Glauber dynamics of a lattice gas on the kagome lattice

Every site of the kagome lattice (each site has 4 neighbours) has a particle (●) or none (○). A configuration's weight has a factor 1/4 per bond with both ends occupied. At rate 1 each site is redrawn given the rest. Bound the generator's least nonzero decay rate Δ, for all large periodic systems whose sides are multiples of 6 cells.

All bounds and ranges are rounded outwards (lower limits down, upper ones up). The percentage width comes from the printed bounds.

Dobrushin's bound. A one-site difference between two coupled copies heals at rate 1. It spreads to a neighbour no faster than its influence, the total variation by which it changes that neighbour's law. So Δ ≥ 1 − Σ influence. Throughout, outside neighbours are treated as independent, even if shared or adjacent, which only adds cases. A site's law, as one neighbour (the partner) changes, with one row for each value of its odds:
other neighbours | odds ●:○ without the partner | P(●) if the partner is ●, ○ | influence
●●● | 1:64 | 1/257, 1/65 | 192/16705
●●○ | 1:16 | 1/65, 1/17 | 48/1105
●○○ | 1:4 | 1/17, 1/5 | 12/85
○○○ | 1:1 | 1/5, 1/2 | 3/10
Here 1 − (4·0.3) is −1/5, so it fails.

Pairs. Minus the generator is a sum H of projectors hₓ = 1 − (conditional average over site x), which commute unless adjacent, so H² ≥ H + Σ{h,h′} over bonds. Also {h,h′} ≥ −c(h + h′), with c the two sites' maximal correlation given the rest. The largest distinct values:
their odds without each other | joint weights | c²
1:1, 1:1 | [[1,4], [4,4]] | 12²/(5·8·5·8) = 9/100
So the largest c equals the largest influence, and this gains nothing on Dobrushin.

The coefficient of h may depend on the other sites, which h leaves alone. An exact check shows {h,h′} + ah + a′h′ ≥ 0 with these a, listed by the site's odds without its partner, for partner ●, ○:
1:64 → 0.218, 0.011; 1:16 → 0.288, 0.04; 1:4 → 0.397, 0.123; 1:1 → 0.505, 0.219
Over its bonds, a site's a add up to 4·0.218 = 0.872 amid ●●●●; 0.011 + 3·0.288 = 0.875 amid ●●●○; 2·0.04 + 2·0.397 = 0.874 amid ●●○○; 3·0.123 + 0.505 = 0.874 amid ●○○○; 4·0.219 = 0.876 amid ○○○○. The largest possible sum is 0.876, so Δ ≥ 0.124.

Clusters. A semidefinite program shares the products in H² among the bonds and the connected sets of k sites, so that each set's Σb{h,h′} + Σah is ≥ 0 for every boundary. Then Δ ≥ 1 − Σa, summed over the sets that contain a site.
k | shapes | boundary cases | Δ ≥ (each a constant) | Δ ≥ (each a depends on the neighbours) | unknowns in the latter | seconds
2 | 1 | 10 | fails (≈ −0.20) | 0.127 | 8 | 0.02
3 | 2 | 50 | 0.404 | 0.481 | 37 | 0.2
4 | 2 | 136 | 0.417 | 0.486 | 68 | 1
5 | 4 | 517 | 0.463 | 0.512 | 154 | 41
Without the positive products of non-neighbours, k = 5 gives 0.491.

Upper bound. Δ ≤ ⟨H²⟩/⟨H⟩ for any test function. Take Σεₓuₓ, with u = 1, 0 on ●, ○ and ε having phases in multiples of π/3 whose differences have mean cosine −1/2 (averaging over the pattern's symmetric images gives every such bond that mean). With dₓ = hₓuₓ, the ratio is 1 + 2Σ_bonds Re(ε*ε′)⟨dd′⟩/Σ_sites |ε|²⟨d²⟩. Each average lies between its extremes over all boundary conditions of a surrounding patch:
patch | ⟨d²⟩ | ⟨dd′⟩ | Δ ≤
7 sites (0.02 s) | 0.124 to 0.22 | 0.0217 to 0.0584 | 0.803
10 sites (0.02 s) | 0.125 to 0.2 | 0.0222 to 0.0504 | 0.778
14 sites (0.04 s) | 0.13 to 0.17 | 0.023 to 0.0408 | 0.730
20 sites (0.9 s) | 0.144 to 0.166 | 0.0254 to 0.0345 | 0.694
Per cell, the last is 1 + (−6·0.0254)/(3·0.166). So 0.512 ≤ Δ ≤ 0.694, a width of 26% of the upper bound.